Density-matrix conditions for a seven-site cluster with 11 bonds in the Hubbard model

The seven sites have one orbital each, and the 11 bonds are 1–2–…–7, 1–3, 1–6, 1–7, 2–4 and 5–7. The Hamiltonian is H = −t Σ hᵢⱼ + U Σ nᵢ↑nᵢ↓, where hᵢⱼ = Σσ (c†ᵢσ cⱼσ + h.c.) hops along a bond. Here t = 1 and U = 8, so energies are in units of t.

We bound E₀, the lowest energy of this finite lattice model with seven electrons and any spin, by minimizing ⟨H⟩ under conditions that every two-electron density matrix obeys. The dual solutions are verified in interval arithmetic.

Bounds are rounded outwards (lower ones down, upper ones up). Gaps, gains and their percentages come from the printed numbers.

The one-electron levels are −3.177, −1.732, −0.678, 1 (twice), 1.732 and 1.856, so seven free electrons leave an open shell, with one in the two orbitals at 1. The best determinant found gives E₀ ≤ −1.978 and a Lanczos vector of spin 1/2 over 1225 determinants gives E₀ ≤ −2.590, a correlation energy of 0.612.

Averaged over spin rotations and the eight permutations of the sites that preserve H, the one- and two-electron density matrices have 156 distinct entries, which fix ⟨H⟩ and are tied by ⟨Σnᵢ⟩ = 7 and ⟨c†c(Σnᵢ − 7)⟩ = 0. Condition D asks for ⟨A†A⟩ ≥ 0 for every combination A of products cc, which gives blocks of 28 singlet and 21 triplet pairs. Alone, it lets all 21 electron pairs take the ground state of two electrons with the one-body terms divided by 6. That energy is at least −0.9260 for a singlet and −0.8183 for a triplet, so E₀ ≥ 21×(−0.9260) = −19.4460. This puts 5.92 electrons in one orbital.

Q does the same for c†c†, and G for c†c less a constant, with 49 charge and 49 spin operators. T1 and T2 ask for ⟨A†A + AA†⟩ ≥ 0 with A made of ccc or of c†cc, in which three-electron terms cancel; T2 has 343 spin-½ and 147 spin-3/2 operators. Symmetry splits the blocks further.

conditions | largest block | seconds | E₀ ≥ | gap/correlation energy
DQ | 11 | 0.06 | −5.176 | 423%
DG | 15 | 0.1 | −3.663 | 175%
DQG | 15 | 0.1 | −3.486 | 146%
DQG + T1 | 30 | 0.3 | −3.023 | 71%
DQG + T2 terms within a bond | 21 | 0.2 | −3.384 | 130%
DQG + T2 terms on any two sites | 39 | 0.2 | −3.081 | 80%
DQG + T1 + T2 | 93 | 1.4 | −2.868 | 45%
DQG at Sᶻ = ½, without the spin average | 29 | 0.5 | −3.306 | 117%

The optima found violate the missing conditions by these lowest eigenvalues, for A with a unit vector of coefficients over distinct products of spin orbitals.

optimum | Q (singlet, triplet) | G (charge, spin) | T1 (spin ½, 3/2) | T2 (spin ½, 3/2)
D | −2.3, −2.3 | −4.3, −15 | −2.4, −2.4 | −15, −15
DQ | imposed | −0.49, −0.62 | −0.21, −0.15 | −0.66, −0.66
DG | −0.077, −0.0092 | imposed | −0.16, −0.068 | −0.19, −0.11
DQG | imposed | imposed | −0.12, −0.066 | −0.16, −0.11
DQG + T1 | imposed | imposed | imposed | −0.039, −0.046

A most violated T2 operator at the DQG optimum has 1%, 40% and 59% of its weight on one, two and three sites. Of the 0.618 that T1 and T2 gain together, T1 alone brings 75% and T2 within bonds 17%. Taking one block out of DQG lowers its unrounded bound by 0.364 for G's spin block, 0.175 for Q's singlets, 0.161 for D's singlets and 0.075 for G's charge block, and by under 0.001 for Q's triplets or D's triplets. Some of the uncertified optimal moments compare with the symmetry-averaged trial state's as follows.

moment | DQ | DQG | all five | trial state
⟨n₁⟩ | 1.005 | 1.004 | 0.995 | 1.001
⟨n₂⟩ | 0.991 | 0.993 | 0.999 | 0.996
⟨n₄⟩ | 1.016 | 1.012 | 1.004 | 1.006
⟨n₁↑n₁↓⟩ | 0.050 | 0.052 | 0.052 | 0.053
⟨n₂↑n₂↓⟩ | 0.031 | 0.043 | 0.043 | 0.039
⟨n₄↑n₄↓⟩ | 0.051 | 0.055 | 0.051 | 0.048
⟨h₁₂⟩ | 0.632 | 0.536 | 0.495 | 0.450
⟨h₂₃⟩ | 0.755 | 0.564 | 0.430 | 0.481
⟨h₂₄⟩ | 0.571 | 0.528 | 0.481 | 0.383
⟨h₄₅⟩ | 1.067 | 0.766 | 0.711 | 0.730
⟨S₁·S₂⟩ | −0.355 | −0.176 | −0.225 | −0.208
⟨S₂·S₃⟩ | −0.582 | −0.189 | −0.137 | −0.220
⟨S₂·S₄⟩ | −0.300 | −0.177 | −0.222 | −0.150
⟨S₄·S₅⟩ | −0.945 | −0.373 | −0.397 | −0.468
natural occupation 3 | 1.689 | 1.465 | 1.340 | 1.345
natural occupation 4 | 0.613 | 0.711 | 0.784 | 0.756
natural occupation 5 | 0.613 | 0.711 | 0.784 | 0.756

As the electron number N varies, the first three rungs give these lower bounds.

N | best determinant | trial spin | E₀ ≤ | DQ | DG | DQG | last gap/correlation energy
3 | −6.028 | 1/2 | −6.934 | −7.384 | −7.043 | −7.010 | 8.4%
4 | −5.843 | 0 | −7.491 | −8.526 | −7.680 | −7.645 | 9.3%
5 | −5.396 | 1/2 | −7.127 | −8.908 | −7.630 | −7.587 | 27%
6 | −3.726 | 0 | −5.430 | −8.052 | −6.419 | −6.297 | 51%
7 | −1.978 | 1/2 | −2.590 | −5.176 | −3.663 | −3.486 | 146%
8 | 4.205 | 0 | 3.095 | 1.075 | 1.007 | 2.273 | 74%
9 | 10.835 | 1/2 | 10.269 | 9.337 | 7.108 | 9.850 | 74%